The mixture A₅B₃C₂ in a one-dimensional trap, with contact forces

Five bosons A of mass 2, three bosons B of mass 1 and two bosons C of mass 4 move in ℝ, each with p²/2m + ½mx² (ħ = ω = 1). A pair at distance r has V = −0.2δ(r) for AA, V = −0.3δ(r) for AB, V = 0.2δ(r) for AC, V = −0.1δ(r) for BB, V = 0.1δ(r) for BC and V = 0 for CC. E is the ground-state energy.

Bounds, including those on the pairs' levels, are rounded outwards (lower ones down, upper ones up). The gap and percentages come from the printed numbers.

The total mass is 10 + 3 + 8 = 21. Post's identity makes H − 1/2 a sum of pair terms ½wp² + ½kr² + V, with k = mm′/21 and w = (m + m′)²/(21mm′). For gδ(r) the lowest level is η√(wk), where 2Γ(¾ − η/2)/Γ(¼ − η/2) = −γ and γ = g/(w³k)^¼.
pair | number | k | w | √(wk) | γ | η | level ≥
AA | 10 | 4/21 | 4/21 | 0.1905 | −1.050 | −0.4022 | −0.0767
AB | 15 | 2/21 | 3/14 | 0.1429 | −1.7146 | −1.3952 | −0.1994
AC | 10 | 8/21 | 3/14 | 0.2857 | 0.8083 | 0.8386 | 0.2395
BB | 3 | 1/21 | 4/21 | 0.09524 | −0.74246 | −0.0641 | −0.0062
BC | 6 | 4/21 | 25/84 | 0.2381 | 0.37566 | 0.6836 | 0.1627
CC | 1 | 16/21 | 4/21 | 0.38095 | 0 | 0.50000 | 0.1904
So E ≥ 0.5 − 10 × 0.0767 − 15 × 0.1994 + 10 × 0.2395 − 3 × 0.0062 + 6 × 0.1627 + 0.1904 = 0.2850.

The internal kinetic energy of A₅, B₃ and C₂ can be reshared, since any normalized mix of pᵢ − P/N, pⱼ − P′/N′ and two species' relative momentum is conjugate to r, with P and P′ their total momenta. A share s from N bosons of total mass M gives like pairs w = 4s/M, and n unlike pairs √w = Σ√(s(N − 1)²/Mn) + √((M + M′)²/21MM′n). A gives 0.579 (was 10/21) to AA, 0.335 (was 1/7) to AB and 0.086 (was 8/21) to AC; B gives 0.837 (was 10/21) to AB, 0.117 (was 1/7) to BB and 0.046 (was 8/21) to BC; C gives 0.531 (was 10/21) to AC, 0.114 (was 1/7) to BC and 0.355 (was 8/21) to CC (0.15 s to optimize).
pair | w, rounded down | √(wk) | γ | η | level ≥
AA | 0.579 × 2/5 ≥ 0.23160 | 0.2100 | −0.9068 | −0.2360 | −0.0496
AB | [√(0.335 × 8/75) + √(0.837 × 4/45) + √(169/9450)]² ≥ 0.35465 | 0.1838 | −1.1751 | −0.5606 | −0.1031
AC | [√(0.086 × 4/25) + √(0.531 × 1/80) + √(27/1400)]² ≥ 0.11400 | 0.2084 | 1.2976 | 0.9634 | 0.2007
BB | 0.117 × 4/3 ≥ 0.15600 | 0.08619 | −0.8624 | −0.1877 | −0.0162
BC | [√(0.046 × 2/9) + √(0.114 × 1/48) + √(121/3024)]² ≥ 0.12241 | 0.1527 | 0.7314 | 0.8146 | 0.1243
CC | 0.355 × 1/2 ≥ 0.17750 | 0.3677 | 0 | 0.5000 | 0.1838
Now E ≥ 0.5 − 10 × 0.0496 − 15 × 0.1031 + 10 × 0.2007 − 3 × 0.0162 + 6 × 0.1243 + 0.1838 = 1.3455.

From above take exp(−½Σar²), with a = 0.4 for AA, 0.26 for AB, 0.19 for AC, 0.095 for BB, 0.11 for BC and 0.84 for CC. A pair has ⟨r²⟩ = (1/2)R and ⟨δ⟩ = 1/√(πR), where R is its resistance in a network of conductances a. Modes within A have stiffness 5 × 0.4 + 3 × 0.26 + 2 × 0.19 = 3.16, within B have stiffness 5 × 0.26 + 3 × 0.095 + 2 × 0.11 = 1.805 and within C have stiffness 5 × 0.19 + 3 × 0.11 + 2 × 0.84 = 2.96. Energies are rounded up.
pair | R | (1/4)a(1/m + 1/m′) | (1/4)kR | ⟨V⟩ | all such pairs
AA | 2/3.16 ≈ 0.6329 | 0.1000 | 0.0302 | −0.1418 | −0.1160
AB | (4/5)/3.16 + (2/3)/1.805 + 1/4.390 ≈ 0.8503 | 0.0975 | 0.0203 | −0.1835 | −0.9855
AC | (4/5)/3.16 + (1/2)/2.96 + 1/2.4645 ≈ 0.8278 | 0.0357 | 0.0789 | 0.1241 | 2.3870
BB | 2/1.805 ≈ 1.108 | 0.0475 | 0.0132 | −0.0535 | 0.0216
BC | (2/3)/1.805 + (1/2)/2.96 + 1/1.9376 ≈ 1.0544 | 0.0344 | 0.0503 | 0.0550 | 0.8382
CC | 2/2.96 ≈ 0.6757 | 0.1050 | 0.1288 | 0 | 0.2338
With the centre of mass, E ≤ 2.8791.

So 1.3455 ≤ E ≤ 2.8791. The gap 1.5336 is 26% of the trial state's Σ|⟨V⟩| = 5.90, and resharing closed 41% of Post's. Gaussians of the unrounded widths overshoot the reshared levels by totals of 0.2948 for AA, 0.6626 for AB, 0.3673 for AC, 0.0333 for BB, 0.0601 for BC and 0.0107 for CC, leaving 0.1048 for the trial state's extra kinetic energy and rounding. Attraction wins, as E is below the free 5.

Changing only AB gives:
V for AB | A's share to AB | Post | reshared | upper
0.3δ(r) | 0.09 | 5.506 | 5.806 | 7.130
−0.15δ(r) | 0.18 | 2.884 | 3.252 | 4.149
−0.6δ(r) | 0.577 | −9.279 | −3.868 | −0.323